Rydberg blockade on a 20-site patch of the square lattice, at detuning Δ = 3

20 atoms sit on a square grid of spacing 1 (dots are empty):
  .  1  2  .
  3  4  5  6
  .  7  8  .
  .  9 10  .
  . 11 12  .
  . 13 14  .
 15 16 17 18
  . 19 20  .
A radius of 2.1 blockades 64 pairs. No such pair may be doubly excited. In units of half the Rabi frequency, H = −Σ σˣᵢ − Δk on the allowed configurations, where k counts excited atoms and Δ = 3. Bound the lowest energy E₀.

Bounds, including those on Hψ/ψ, ⟨k⟩ and the cliques' levels, are rounded outwards (lower ones down, upper ones up). Widths come from the printed bounds.

Keeping the blockade only inside the cliques {1,3,7}, {2,4,5,6,8}, {9,10,11,12}, {13,15,16,17,19}, {14,18,20} enlarges the space, which can only lower the energy. Each clique is then a superatom whose drive grows as √size, with lowest level −(3 + √(9 + 4×5))/2 > −4.193, −(3 + √(9 + 4×4))/2 = −4 and −(3 + √(9 + 4×3))/2 > −3.792, so E₀ ≥ −2×4.193 − 4 − 2×3.792 = −19.97.

Off-diagonal elements are ≤ 0, so E₀ ≥ min Hψ/ψ for any ψ > 0 (Barta). The N(k) configurations with k excitations leave at most F(k) atoms free to be excited. Take ψ = 1ᵏ. Then Hψ/ψ (last column) is lowest for an excited set that leaves the most free:
k | N | such a set | its free atoms | F | −k − 3k − F ≥
0 | 1 | {} | {1…20} | 20 | −20
1 | 20 | {3} | {2,6,8…20} | 15 | −19
2 | 126 | {1,6} | {9…20} | 12 | −20
3 | 284 | {1,6,9} | {14…20} | 7 | −19
4 | 233 | {1,6,15,18} | {9,10,11,12} | 4 | −20
5 | 60 | {1,6,9,14,15} | {} | 0 | −20
So this ψ gives E₀ ≥ −20.00. From above, ψ = 2.1ᵏ weights the rows by N×4.41ᵏ ≈ 1, 88.2, 2450, 24,358, 88,127, 100,079. The unrounded weights give ⟨k⟩ ≥ 4.327, so E₀ ≤ −(3 + 2/2.1)⟨k⟩ ≤ −17.10.

Now let ψ be any function of k. Barta gives E₀ ≥ −19.79 if every ratio r(k) = ψ(k+1)/ψ(k) has F(k)r(k) ≤ 19.79 − 3k − k/r(k−1). Rounding each down:
  r(0) = 19.79/20 → 0.989
  r(1) = (19.79 − 3 − 1/0.989)/15 → 1.051
  r(2) = (19.79 − 6 − 2/1.051)/12 → 0.99
  r(3) = (19.79 − 9 − 3/0.99)/7 → 1.108
  r(4) = (19.79 − 12 − 4/1.108)/4 → 1.044
and finally 19.79 − 15 − 5/1.044 ≈ 0.00073 ≥ 0. This is a tridiagonal eigenproblem with squared off-diagonals (k+1)F(k) = 20, 30, 36, 28, 20. Rayleigh's upper bound replaces F(k) by its mean (k+1)N(k+1)/N(k), giving 20, 2²×126/20 ≈ 25.2, 3²×284/126 ≈ 20.3, 4²×233/284 ≈ 13.1, 5²×60/233 ≈ 6.44.

Or each excited atom brings its own factor:
atoms | neighbours | factor | true occupation ≈
3, 6, 15, 18 | 3: {1,4,5,7} | 1.26 | 0.61
1, 2, 19, 20 | 1: {2,3,4,5,7} | 1.26 | 0.21
9, 10, 11, 12 | 9: {4,7,8,10,11,12,13} | 1.03 | 0.20
4, 5, 16, 17 | 4: {1,2,3,5…9} | 0.22 | 0.001
7, 8, 13, 14 | 7: {1,3,4,5,8,9,10,11} | 1.04 | 0.03
Of the 724 configurations, none is worse than the first of these three:
  {3,6,9,14,15} excited, none free: −15 − 3/1.26 − 1/1.03 − 1/1.04 ≥ −19.314
  {2,3,9,14,15} excited, none free: −15 − 3/1.26 − 1/1.03 − 1/1.04 ≥ −19.314
  {2,3,9,14,19} excited, none free: −15 − 3/1.26 − 1/1.03 − 1/1.04 ≥ −19.314
So E₀ ≥ −19.314, against −20.00 with one factor.

Barta's and Rayleigh's bounds, each optimized separately, with parameters counted after symmetry and widths relative to the 3.1289 that driving provably gains below −15:
  ψ(k), from the two tridiagonal eigenvalues (5 parameters): [−19.7871, −17.1680], 84%
  a factor per excited atom (5 parameters): [−19.2982, −18.0382], 40%
  × a function of k (9 parameters): [−18.9939, −18.0414], 30%
  × a factor per free atom (13 parameters): [−18.3215, −18.1229], 6.3%
  × pair factors at distance 2 in the blockade graph (25 parameters): [−18.2705, −18.1259], 4.6%
  eigenvector (all 724 configurations): [−18.1290, −18.1289]

Eigenvectors also give E₀ ≥ −17.0823 at Δ = 2.75 and −19.1972 at 3.25. By concavity in Δ, the ground state's ⟨k⟩ lies between 4(18.1289 − 17.0823) = 4.1864 and 4(19.1972 − 18.1289) = 4.2732. So a measurement finds one of the 60 maximum independent sets with probability ≥ ⟨k⟩ − 4 ≥ 0.1864 (numerically 0.44).